The monomer–dimer gas on the triakis triangular lattice with two types of bond

The infinite triakis triangular lattice has sites A, B and C in each cell (r₁,r₂). With a bare letter meaning cell 0, the bonds of type 1 are the translates of A–B, A–B(−1,0), A–B(0,−1), B–C, B–C(−1,0) and B–C(0,−1); those of type 2 are the translates of B–B(1,0), B–B(0,1) and B–B(1,−1). Dimers cover bonds, no two sharing a site, with activity 2z on type 1 and z on type 2, where z = 1. Bound the pressure p = lim (ln Z)/N per site.

Bounds are rounded outwards (lower ones down, upper ones up), and the gaps between them come from the printed numbers.

By Heilmann–Lieb the matching polynomial's roots are real, with squares x ≤ 4×17 = 68, as a path continues along bonds of total weight at most 17. So p is the mean of g(x) = ½ ln(1 + x), whose derivatives alternate in sign. By Godsil, ⟨xᵏ⟩ counts closed walks of length 2k on the tree of self-avoiding paths, each outward step weighted by its activity over z.

From A or C, the paths of 1, 2, … steps weigh 6, 96, 828, 7836, and the closed walks of 2, 4, … steps 6, 6² + 3×2×16 = 132, 6³ + 2×6×96 + 3×2×16² + 828 = 3732, then 118752 and 4037412.
From B, the paths of 1, 2, … steps weigh 18, 150, 1458, 12498, and the closed walks of 2, 4, … steps 18, 18² + 6×2×4 + 6×17 = 474, 18³ + 2×18×150 + 6×2×4² + 6×17² + 1458 = 14616, then 488634 and 17144556.
With eight rings of 3 bonds per cell, of total weight 26, the mean first departs from that on the tree of all non-reversing paths at k = 3: 7412 − 6×26/3 = 7360.

For k = 0, 1, …, the moments mₖ = ⟨xᵏ⟩ begin 1, 10, 246, 7360, 242046, 8406460, 302423696, 11149323048. The means of (68 − x)xᵏ begin 58, 434, 9368, 258434, 8052668, 269215584.

A Gauss, Radau or Lobatto rule replaces the spectrum by a few weighted nodes with the same moments up to order K, fixing none, one or both ends of x's range as nodes. The others are the roots of a polynomial that is orthogonal under the weight which vanishes at those ends. The rule integrates a Hermite interpolant of g, whose remainder has one sign, so rules with a node at 0 give lower bounds and the others upper bounds.
K = 1: Lobatto gives (29/34) g(0) + (5/34) g(68), so p ≥ 0.311.
   Gauss gives g(10), so p ≤ 1.199.
K = 2: Radau gives (73/123) g(0) + (50/123) g(123/5), so p ≥ 0.659.
   Radau gives 0.9584 g(217/29) + (73/1755) g(68) ≈ 1.025 + 0.088, so p ≤ 1.113.
K = 3: Lobatto gives 0.55726 g(0) + 0.43319 g(4684/217) + 0.0095518 g(68) ≈ 0 + 0.675 + 0.020, so p ≥ 0.695.
   Gauss, from the roots of 73x² − 2450x + 6542, gives 0.7447 g(2.925) + 0.2553 g(30.64) ≈ 0.5091 + 0.4410, so p ≤ 0.951.
K = 4: Radau, from the roots of 3271x² − 152475x + 1343429, gives 0.4640 g(0) + 0.37627 g(11.796) + 0.15973 g(34.818) ≈ 0 + 0.4796 + 0.2858, so p ≥ 0.765.
   Radau, from the roots of 88747x² − 2730865x + 6100233, gives 0.7119 g(2.425) + 0.2854 g(28.35) + 0.002701 g(68) ≈ 0.4382 + 0.4822 + 0.0057, so p ≤ 0.927.
K = 5: Lobatto, from the roots of 20963x² − 922550x + 7430637, gives 0.44920 g(0) + 0.36935 g(10.615) + 0.18087 g(33.394) + 0.00058172 g(68) ≈ 0 + 0.453 + 0.320 + 0.001, so p ≥ 0.774.
   Gauss, from the roots of 124669x³ − 6880800x² + 87095381x − 95840850, gives 0.5963 g(1.214) + 0.28480 g(17.225) + 0.1189 g(36.75) ≈ 0.2370 + 0.4134 + 0.2159, so p ≤ 0.867.

Gaps are relative to the last row's midpoint, p ≈ 0.817.
K | p ≥ | p ≤ | gap/p
6 | 0.794 | 0.858 | 7.8%
7 | 0.796 | 0.833 | 4.5%
8 | 0.803 | 0.830 | 3.3%
These rules and 8 exact moments took 0.7 s. The Mayer series begins 5 − 123/2 + 3680/3 − 121023/4 ≈ −29086, with growing terms. Over a range of z, K = 8 gives:
z | p ≥ | p ≤
1/4 | 0.4478 | 0.4493
1/2 | 0.6157 | 0.6232
1 | 0.803 | 0.830
2 | 1.004 | 1.069
4 | 1.212 | 1.342
10 | 1.494 | 1.745

The covered share of the sites is ρ = ⟨zx/(1 + zx)⟩. Its derivatives in x alternate too, and the rules without the top node are Padé approximants. These are the first few.
ρ ≤ 10z/(1 + 10z) ≤ 0.9091
ρ ≥ 50z/(5 + 123z) ≥ 0.3906
ρ ≤ (730z + 6542z²)/(73 + 2450z + 6542z²) ≤ 0.8023
ρ ≥ (32710z + 720084z²)/(3271 + 152475z + 1343429z²) ≥ 0.5021
ρ ≤ (1246690z + 38139426z² + 95840850z³)/(124669 + 6880800z + 87095381z² + 95840850z³) ≤ 0.7120
K = 8 gives 0.563 ≤ ρ ≤ 0.643. The Bethe approximation, which ignores rings, gives p ≈ 0.8087, and that is not excluded by the bounds.